A moment hierarchy for spins 1/2 on a polyhedron of 12 triangles, 6 quadrilaterals and 2 hexagons

All 18 sites have spin s = 1/2. H = Σ J Sᵢ·Sⱼ over 36 bonds:
J = 1 on the path 1–2–…–18, 1–6, 1–9, 2–9, 3–8, 4–8, 5–7, 7–9, 7–10, 7–14, 8–14, 8–17, 9–17, 10–12, 10–14, 10–17, 11–18, 13–15, 14–17, 16–18
It has 262,144 states and 12 site symmetries. Enclose its ground-state energy E₀.

Bounds are rounded outwards (lower ones down, upper ones up). Gaps and percentages come from the printed bounds.

Luttinger–Tisza. As a matrix, J + diag(μ) ⪰ 0 for μ = 2 on {1…6,11,12,13,15,16,18} and 3 on {7,8,9,10,14,17}. Then H + ½Σ μSᵢ² is a sum of squares, and E₀ ≥ −½Σ μ s(s+1) = −½(12×2×0.75 + 6×3×0.75) ≥ −15.7500. With s² instead, unentangled states have ⟨H⟩ ≥ −5.2500.

Or split H into solvable pieces and their symmetry images, and add up the minima. S(A) sums the spins on the sites A:
  0.5 S(1,2,9)² ≥ 0.5×(1/2)×(3/2) = 0.375; likewise S(3,4,8)², S(5,6,7)², S(10,11,12)², S(13,14,15)² and S(16,17,18)²
  0.25 S(7,8,9)² ≥ 0.25×(1/2)×(3/2) = 0.1875; likewise S(10,14,17)²
  0.25 S(7,8,14)² ≥ 0.25×(1/2)×(3/2) = 0.1875; likewise S(7,9,10)², S(7,10,14)², S(8,9,17)², S(8,14,17)² and S(9,10,17)²
  S₁·S₆ ≥ −(1/2)×(1/2 + 1) = −0.75; likewise S₂·S₃, S₄·S₅, S₁₁·S₁₈, S₁₂·S₁₃ and S₁₅·S₁₆
Pairs in several pieces get their full J: 2×0.5 = 1 on 7–8, 7–10 (and pairs equivalent by symmetry). Subtract the squares' s(s+1) terms, 15×0.75 = 11.25. So E₀ ≥ 6×0.375 + 2×0.1875 + 6×0.1875 − 6×0.75 − 11.25 = −12. Luttinger–Tisza's optimum would make 0.5 S(1,2,9)² ≈ 0.00, below its minimum.

From above, couple spins of sizes a and b to c (a ⊗ b → c), step by step. In a coupled state Sᵢ acts as gᵢS(A) (projection theorem), with g = 1 at first. Joining A to B adds the energy K times the product S(A)·S(B), where K = Σ J gᵢgⱼ over the bonds between them:
  Align S(2,6) to 1: g = 1/2.
  Align S(3,5) to 1: g = 1/2.
  Align S(7,17) to 1: g = 1/2.
  Align S(8,10) to 1: g = 1/2.
  Align S(9,14) to 1: g = 1/2.
  Align S(11,13) to 1: g = 1/2.
  Align S(15,18) to 1: g = 1/2.
  S₁ with S(2,6), 1/2 ⊗ 1 → 1/2: product (0.75 − 0.75 − 2)/2 = −1, K = 2×1×(1/2) = 1, energy −1; g scales by (0.75 − 1)/0.75 = −1/3 and 4/3.
  S(11,13) with S₁₂, 1 ⊗ 1/2 → 1/2: product (0.75 − 2 − 0.75)/2 = −1, K = 2×1×(1/2) = 1, energy −1; g scales by (2 − 1)/0.75 = 4/3 and −1/3.
  S(1,2,6) with S(3,5), 1/2 ⊗ 1 → 1/2: product (0.75 − 0.75 − 2)/2 = −1, K = 2×1×(1/2)×(2/3) = 2/3, energy −2/3; g scales by (0.75 − 1)/0.75 = −1/3 and 4/3.
  S(15,18) with S₁₆, 1 ⊗ 1/2 → 1/2: product (0.75 − 2 − 0.75)/2 = −1, K = 2×1×(1/2) = 1, energy −1; g scales by (2 − 1)/0.75 = 4/3 and −1/3.
  S(8,10) with S(9,14), 1 ⊗ 1 → 1: product (2 − 2 − 2)/2 = −1, K = 4×1×(1/2)×(1/2) = 1, energy −1; g scales by 1/2 and 1/2.
  S(11,12,13) with S(15,16,18), 1/2 ⊗ 1/2 → 0: product (0 − 0.75 − 0.75)/2 = −0.75, K = 2×1×(2/3)×(2/3) = 8/9, energy −2/3.
  S(1,2,3,5,6) with S₄, 1/2 ⊗ 1/2 → 0: product (0 − 0.75 − 0.75)/2 = −0.75, K = 2×1×(2/3) = 4/3, energy −1.
  S(7,17) with S(8,9,10,14), 1 ⊗ 1 → 0: product (0 − 2 − 2)/2 = −2, K = 8×1×(1/4)×(1/2) = 1, energy −2.
So E₀ ≤ −5×1 − 2×2/3 − 2 = −25/3, with S = 0.

Matrix-product states of spin 0 keeping 10, 30 and 100 multiplets (0.9 s) certify E₀ ≤ −9.3096, −9.3116 and −9.3116. From below, minimize ⟨H⟩ over moments that obey ⟨O†O⟩ ≥ 0 for O in a growing span of operators, and two commutator conditions that any ground state meets. Quadratics are Sᵢ·Sⱼ, Sᵢ×Sⱼ and the symmetric traceless tensors SᵢᵃSⱼᵇ. Gaps are relative to the best trial energy, −9.3116:
  the identity and the 18 spins, which is Luttinger–Tisza with the best μ (18 moments, <0.1 s): E₀ ≥ −15.7500, gap 69%
  + quadratics on the 36 bonds (170 moments, <0.1 s): E₀ ≥ −10.0011, gap 7.4%
  + quadratics on 99 pairs within distance 2 (665 moments, 0.8 s): E₀ ≥ −9.6430, gap 3.6%
  + quadratics on all 153 pairs (842 moments, 2 s): E₀ ≥ −9.5438, gap 2.5%
  + ⟨[H, Sᵢ·Sⱼ×Sₖ]⟩ = 0 (842 moments, 3 s): E₀ ≥ −9.5062, gap 2.1%
  + ⟨[O†, [H, O]]⟩ ≥ 0 (842 moments, 11 s): E₀ ≥ −9.4779, gap 1.8%
  + Sᵢ(Sⱼ·Sₖ) and Sᵢ·Sⱼ×Sₖ on connected sites (3319 moments, 37 s): E₀ ≥ −9.3407, gap 0.31%
So −0.51893 ≤ E₀/18 ≤ −0.51731. Entanglement gains at least −5.25 + 9.3116 = 4.0616, and the enclosure's width, 0.0291, is 0.72% of that.

The quadratics gain 6.2062 in reaching −9.5438. That bound falls to −9.6812 (2% of the gain lost) without Sᵢ·Sⱼ, falls to −9.6652 (2% of the gain lost) without Sᵢ×Sⱼ and falls to −9.5732 (under 1% of the gain lost) without the tensors.

Uncertified mean ⟨Sᵢ·Sⱼ⟩ in the last relaxation (trial state in brackets), for 72 of the 153 pairs:
  distance 1: −0.207 (−0.207) on 6 pairs like 1–2, −0.587 (−0.590) on 6 pairs like 1–6, −0.167 (−0.164) on 12 pairs like 1–9, −0.209 (−0.207) on 6 pairs like 7–8, −0.219 (−0.220) on 6 pairs like 7–10
  distance 2: 0.126 (0.126) on 12 pairs like 1–3, 0.108 (0.108) on 12 pairs like 1–7
  distance 3: −0.141 (−0.141) on 6 pairs like 1–4
  distance 4: 0.016 (0.015) on 6 pairs like 1–13
The pieces' gap of 29% arises as the trial state's unrounded correlations give 0.5 S(1,2,9)² ≈ 0.59 against 0.375, 0.25 S(7,8,9)² ≈ 0.25 against 0.1875, 0.25 S(7,8,14)² ≈ 0.24 against 0.1875 and S₁·S₆ ≈ −0.59 against −0.75.

With ⟨H⟩ at most the trial energy, quadratics and commutators certify that in any ground state ⟨Sᵢ·Sⱼ⟩, averaged over the 12 pairs like 1–9, is in [−0.266, −0.114], out of [−0.75, 0.25]. Likewise S(S+1) ≤ 1.4, so the total spin is 0.